How low can the lattice energy of rigid-ion BaCaF₄ be, over all crystal structures?

Ions are modelled as classical hard spheres with central point charges: Ba²⁺ of radius 1.4 Å, Ca²⁺ of radius 1 Å and F⁻ of radius 1.35 Å. Two ions that don't overlap have the energy Z_i Z_j/r, with r in Å, so the unit is e²/(4πε₀ Å), about 14.4 eV. The radii only define a model, which needn't reproduce a real compound. Bound E₀, the infimum of the Ewald energy per formula unit over all periodic arrangements with the composition BaCaF₄, at any density and with any cell.

Bounds are rounded outwards (lower ones down, upper ones up), and the separate crystals' energies up. Gaps come from the printed bounds, as does the final percentage saved, which is rounded up.

Onsager spreads each charge over its ion's surface. By Newton's theorem no pair energy changes, and the total with the self-energies Z²/(2R) is a nonnegative field energy. So E₀ ≥ −(4/1.4 + 4/1 + 4/1.35)/2 ≈ −(2.8571 + 4 + 2.963)/2 ≥ −4.911. Shells of like sign may overlap, since that only lowers their repulsion. So the cations' shells can grow by δ if the anions' shrink by δ. The best δ solves 4/(1.4 + δ)² + 4/(1 + δ)² = 4/(1.35 − δ)², and δ = 0.31 gives E₀ ≥ −(4/1.71 + 4/1.31 + 4/1.04)/2 ≈ −(2.3392 + 3.0534 + 3.8462)/2 ≥ −4.620.

The contact distances are Ba–Ba 2.8, Ba–Ca 2.4, Ba–F 2.75, Ca–Ca 2, Ca–F 2.35, F–F 2.7, and the radius ratios are 1.04 and 0.74. Each structure type (or its antitype) below has its free parameters tuned within a range and is shrunk until ions touch. Only the nearest shells are listed.
type | F around Ba | F around Ca | touching, to 0.5% | volume (Å³) | E, at most
zircon (c/a = 0.97) | 4 at 2.75, 4 at 2.88 | 4 at 2.35, 8 at 4.58 | Ba–F, Ca–F | 154 | −3.652
TlAlF₄ (c/a = 1.58) | 8 at 3.59, 8 at 4.39 | 6 at 2.35, 2 at 5.06 | Ca–F, F–F | 164 | −3.425
The first is I4₁/amd (origin choice 1) with a = 8.588 and c/a = 0.973, Ba at (0, 0, 0), Ca at (0, 0, 1/2), F at (0, 0.182, 0.29). Separate crystals, BaF₂ (fluorite type, −1.832) + CaF₂ (fluorite type, −2.144), give −3.976, which is lower.
The zircon type lies 0.968 above the better smearing bound. No shells overlap in it, so all of that is field energy.

More generally, replace each pair energy by a smooth h_ij(r) that is no larger beyond contact. If the matrix of Fourier transforms ĥ_ij(k) is positive semidefinite, the sum of h over all pairs and self-pairs is a sum of squares over k, so E₀ ≥ −[h_BaBa(0) + h_CaCa(0) + 4h_FF(0)]/2. A semidefinite program takes h_ij as a Gaussian-smoothed pair energy plus a polynomial in r² times a Gaussian, and interval arithmetic verifies it. Its dual is the relaxed optimum, a set of neighbour shells (uncertified, and counted only above 0.02 neighbours) that no crystal need have. Gaps are relative to the best lattice energy found.
method | F touching Ba | F touching Ca | h_BaBa(0), h_CaCa(0), h_FF(0) | lower bound | gap | seconds (per Gaussian width)
ionic radii | – | – | 2.857, 4.000, 0.741 | −4.911 | 24% | –
shifted radii | – | – | 2.339, 3.053, 0.962 | −4.620 | 16% | –
degree 3 | 11.7 | 13.2 | 2.2847, 2.8870, 0.8345 | −4.255 | 7.0% | 0.4
degree 7 | 9.98 | 11.9 | 2.144, 2.778, 0.843 | −4.147 | 4.3% | 0.5
degree 15 | 9.69 | 11.7 | 2.1336, 2.7695, 0.8427 | −4.137 | 4.0% | 1.4
degree 23 | 9.68 | 11.7 | 2.1336, 2.7695, 0.8425 | −4.137 | 4.0% | 3.0
So −4.137 ≤ E₀ ≤ −3.976.

nearest shells | relaxed optimum | zircon type
Ba around Ba | 2.09 at 4.29, 4.45 at 5.75 | 4 at 4.78, 8 at 7.37
Ca around Ba | 7.7 at 3.81, 1.87 at 5.27 | 2 at 4.18, 4 at 4.78
F around Ba | 9.68 at 2.75, 24.9 at 4.98 | 4 at 2.75, 4 at 2.88
Ca around Ca | 6.14 at 3.34, 5.67 at 4.79 | 4 at 4.78, 8 at 7.37
F around Ca | 11.7 at 2.35, 31.8 at 4.52 | 4 at 2.35, 8 at 4.58
F around F | 9.11 at 2.76, 17.4 at 4.28 | 1 at 2.99, 1 at 3.13
Without the hard cores between like charges, the gap grows by less than a hundredth of itself.

So forming BaCaF₄ from the separate crystals above can save at most 4.1% of their lattice energy.